CN¹¹⁺ at a bond length of 0.25: a two-sided bound from Temple's inequality, with a James–Coolidge function

Electrons 1 and 2 move around two fixed nuclei on the z axis: A, of charge 7, at z = −0.125, and B, of charge 6, at z = 0.125. Electron 1's distances from them are a₁ and b₁, electron 2's are a₂ and b₂, u is the distance between the electrons, and ∇ acts on the coordinates of both. E is the ground-state energy. In atomic units, without the constant Coulomb energy between A and B,
  H = −∇²/2 + V, with V = −7/a₁ − 7/a₂ − 6/b₁ − 6/b₂ + 1/u.
The task is to bound E from both sides, without a basis set. Proved bounds are rounded outwards at each step, starting from unrounded values, and the window comes from the printed bounds.

Use the prolate spheroidal coordinates λ₁ = (a₁ + b₁)/0.25 and μ₁ = (a₁ − b₁)/0.25, let p₁ = λ₁² − μ₁², and likewise for electron 2, so that V = 1/u − 104λ₁/p₁ − 104λ₂/p₂ + 8μ₁/p₁ + 8μ₂/p₂. The ground state is unique and positive, so it is a function of λ₁, μ₁, λ₂, μ₂ and u that is symmetric in 1 and 2. With Δ = ∇²,
  |∇λ₁|² = 64(λ₁² − 1)/p₁, |∇μ₁|² = 64(1 − μ₁²)/p₁, |∇u|² = 2, Δλ₁ = 128λ₁/p₁, Δμ₁ = −128μ₁/p₁, Δu = 4/u,
  ∇λ₁·∇u = (λ₁(p₁ − λ₂² − μ₂² + 64u²) + 2λ₂μ₁μ₂)/(2up₁),
  ∇μ₁·∇u = −(μ₁(−p₁ − λ₂² − μ₂² + 64u²) + 2λ₁λ₂μ₂)/(2up₁),
and likewise with 1 and 2 exchanged. The other products of gradients are 0.

Let E₁ be the next level among states of this form. On these states (H − E)(H − E₁) ≥ 0, as no level lies between. For a trial state with mean ⟨H⟩ < E₁ and variance σ² = ⟨H²⟩ − ⟨H⟩², that gives
  ⟨H⟩ − σ²/(E₁ − ⟨H⟩) ≤ E ≤ ⟨H⟩ (Temple's inequality).
E₁ may be replaced by a proved lower bound that is still above ⟨H⟩, but not by a variational estimate, which is too high. So first bound E₁ from below.

Leaving out the repulsion can only lower each level, and leaves sums of two orbital energies. The two orbitals have opposite angular momenta about the axis, and a larger angular momentum costs more. The lowest such state of this form is 1σ², and every other is at least as high as 1σ2σ or 1π².

To bound the orbital energies from below, let T = (k² − ∇²)/2 for one electron, and let −U be its attraction to the nuclei. By the Birman–Schwinger principle, it has as many levels below −k²/2 as kT⁻¹U has eigenvalues above k. For one nucleus of charge Z, that operator's eigenvalues are Z/n, and its eigenfunctions are the Sturmians of shell n, which are hydrogen-like orbitals that all have the exponent k. Keep the shells n ≤ N on each nucleus, and raise its other eigenvalues to Z/(N + 1). The result is the constant 13/(N + 1) plus an operator of finite rank, whose eigenvalues come from the Sturmians' overlaps, such as (1 + kR) exp(−kR) for two 1s Sturmians a distance R apart. Solving for k, separately for each parity in x and y, gives these lower bounds:
  orbital | N = 1 | N = 2 | N = 3
  1σ | −56.40 | −52.64 | −51.92
  2σ | −36.29 | −29.24 | −27.75
  1π | −21.14 | −19.17 | −18.94
Those for N = 3 were verified in interval arithmetic. They give −79.67 for 1σ2σ and −37.88 for 1π², which proves E₁ ≥ −79.67.

Now take ψ = P exp(−S), with P a polynomial and S = α(λ₁ + λ₂) + β(μ₁ + μ₂). Then
  Hψ = (WP + ∇S·∇P − ΔP/2) exp(−S), with W = V + ΔS/2 − |∇S|²/2.
If every term of P has a factor 1 + u/2 or u², the pole 1/u cancels. The variance is the mean square of Hψ/ψ − ⟨H⟩, the deviation of the local energy. The tables of regions show where that is large, but do not steer the search. Each round screens the unused terms in a fixed list of 46, with rough integrals and exponents. It shortlists the three that look best and, at random, up to three that look poorer, optimizes these more accurately, and keeps whichever gives the least σ². From round 4 on, it also keeps the runner-up, not counting near-ties, if that cuts σ² by a further 12% or so. For each state that is kept, P is optimized again after S is rounded. These rounds are only computed, and the last state is then treated rigorously.

Start with S = 1.15(λ₁ + λ₂) + 0.5(μ₁ + μ₂) and P = 1 + u/2.
Then ⟨H⟩ ≈ −95.5 and σ² ≈ 240. Temple's correction is about 240/16 ≈ 15.

Round 1. Of five regions, which may overlap, these have the largest shares of the variance:
  region | probability | share of σ² | mean deviation there
  an electron within 0.05 of a nucleus | 8% | 63% | −15
  μ₁μ₂ > 0.4 | 14% | 13% | −2
  μ₁μ₂ < −0.4 | 7% | 35% | −19
With the parameters that minimize σ² for each shortlisted term:
  term | its coefficient | ⟨H⟩ | σ²
  u²(λ₁μ₂ + λ₂μ₁) | no gain (meaning under about 1%)
  (1 + u/2)(μ₁² + μ₂²) | 0.32 | −97.85 | 8.08
  u³ | no gain
  (1 + u/2)(λ₁μ₂² + λ₂μ₁²) | 0.14 | −97.70 | 49.3
  (1 + u/2)(λ₁μ₁² + λ₂μ₂²) | 0.29 | −97.53 | 52.5
  u²(μ₁³ + μ₂³) | no gain
Keep (1 + u/2)(μ₁² + μ₂²). Rounded, S = 1.16(λ₁ + λ₂) + 0.14(μ₁ + μ₂) and P = (1 + u/2)(1 + 0.32(μ₁² + μ₂²)).
Then ⟨H⟩ ≈ −97.85 and σ² ≈ 8.1. Temple's correction is about 8.1/18 ≈ 0.45.

Round 2. Of five regions, which may overlap, these have the largest shares of the variance:
  region | probability | share of σ² | mean deviation there
  u < 0.1 | 5% | 17% | −3
  an electron within 0.05 of a nucleus | 9% | 35% | within ±0.5
  μ₁μ₂ > 0.4 | 11% | 25% | −1.6
With the parameters that minimize σ² for each shortlisted term:
  term | its coefficient | ⟨H⟩ | σ²
  u²(λ₁ + λ₂) | −0.081 | −97.88 | 6.44
  u³ | −0.61 | −97.87 | 6.88
  u³(μ₁² + μ₂²) | −0.16 | −97.85 | 7.96
  u² | −0.53 | −97.88 | 5.86
Keep u². Rounded, S = 1.14(λ₁ + λ₂) + 0.14(μ₁ + μ₂) and P = (1 + u/2)(1 + 0.32(μ₁² + μ₂²)) − 0.5u².
Then ⟨H⟩ ≈ −97.87 and σ² ≈ 5.9. Temple's correction is about 5.9/18 ≈ 0.33.

Round 3. Of five regions, which may overlap, these have the largest shares of the variance:
  region | probability | share of σ² | mean deviation there
  an electron within 0.05 of a nucleus | 9% | 48% | within ±0.5
  μ₁μ₂ > 0.4 | 12% | 30% | −0.5
  μ₁μ₂ < −0.4 | 12% | 24% | −1.1
With the parameters that minimize σ² for each shortlisted term:
  term | its coefficient | ⟨H⟩ | σ²
  u³(μ₁ + μ₂) | no gain
  μ₁μ₂u² | −0.37 | −97.88 | 5.26
  (1 + u/2)(λ₁ + λ₂) | 0.051 | −97.88 | 5.58
  u²(μ₁³ + μ₂³) | 0.10 | −97.88 | 5.56
  (1 + u/2)(μ₁³ + μ₂³) | 0.016 | −97.88 | 5.41
Keep μ₁μ₂u². Rounded, S = 1.14(λ₁ + λ₂) + 0.14(μ₁ + μ₂) and P = (1 + u/2)(1 + 0.32(μ₁² + μ₂²)) − 0.6u² − 0.4μ₁μ₂u².
Then ⟨H⟩ ≈ −97.88 and σ² ≈ 5.3. Temple's correction is about 5.3/18 ≈ 0.29.

Round 4. Of five regions, which may overlap, these have the largest shares of the variance:
  region | probability | share of σ² | mean deviation there
  an electron within 0.05 of a nucleus | 9% | 48% | within ±0.5
  μ₁μ₂ > 0.4 | 12% | 28% | −0.5
  μ₁μ₂ < −0.4 | 12% | 22% | 0.2
With the parameters that minimize σ² for each shortlisted term:
  term | its coefficient | ⟨H⟩ | σ²
  u³ | no gain
  (1 + u/2)(λ₁μ₁² + λ₂μ₂²) | −0.021 | −97.88 | 5.00
  u³(λ₁ + λ₂) | no gain
  (1 + u/2)(μ₁³ + μ₂³) | 0.015 | −97.88 | 4.80
  u²(λ₁μ₁μ₂ + λ₂μ₁μ₂) | 0.14 | −97.88 | 4.93
One more, within 2% of the best, is left out of the table.
Keep (1 + u/2)(μ₁³ + μ₂³). Rounded, S = 1.14(λ₁ + λ₂) + 0.16(μ₁ + μ₂) and P = (1 + u/2)(1 + 0.32(μ₁² + μ₂²) + 0.02(μ₁³ + μ₂³)) − 0.6u² − 0.4μ₁μ₂u².
Then ⟨H⟩ ≈ −97.88 and σ² ≈ 4.9. Temple's correction is about 4.9/18 ≈ 0.27.

Round 5. Of five regions, which may overlap, these have the largest shares of the variance:
  region | probability | share of σ² | mean deviation there
  an electron within 0.05 of a nucleus | 9% | 51% | within ±0.5
  μ₁μ₂ > 0.4 | 12% | 32% | −0.4
  μ₁μ₂ < −0.4 | 12% | 22% | 0.2
With the parameters that minimize σ² for each shortlisted term:
  term | its coefficient | ⟨H⟩ | σ²
  u²(λ₁μ₁² + λ₂μ₂²) | −0.087 | −97.89 | 4.43
  (1 + u/2)(λ₁²μ₁ + λ₂²μ₂) | no gain
Two more, within 2% of the best, are left out of the table.
Keep u²(λ₁μ₁² + λ₂μ₂²). Rounded, S = 1.14(λ₁ + λ₂) + 0.16(μ₁ + μ₂) and P = (1 + u/2)(1 + 0.32(μ₁² + μ₂²) + 0.02(μ₁³ + μ₂³)) − 0.5u² − 0.5μ₁μ₂u² − 0.09u²(λ₁μ₁² + λ₂μ₂²).
Then ⟨H⟩ ≈ −97.89 and σ² ≈ 4.5. Temple's correction is about 4.5/18 ≈ 0.25.
In one more round, the best shortlisted term cuts σ² by less than 4%, so stop here.

For the last state kept, Neumann's expansion of 1/u reduces the integrals to one dimension, where they were enclosed in interval arithmetic. One term of (Hψ)² has a factor 1/u², which that expansion can't treat. It is the square of a vector's component along the line between the electrons, and where they are close it was bounded by the whole vector's square, which adds a little to the variance. The result is ⟨H⟩ ≈ −97.8861 and σ² ≤ 4.54. Temple's correction is at most 4.54/18.2 ≤ 0.250, which proves −98.137 ≤ E ≤ −97.886, a window of 0.25.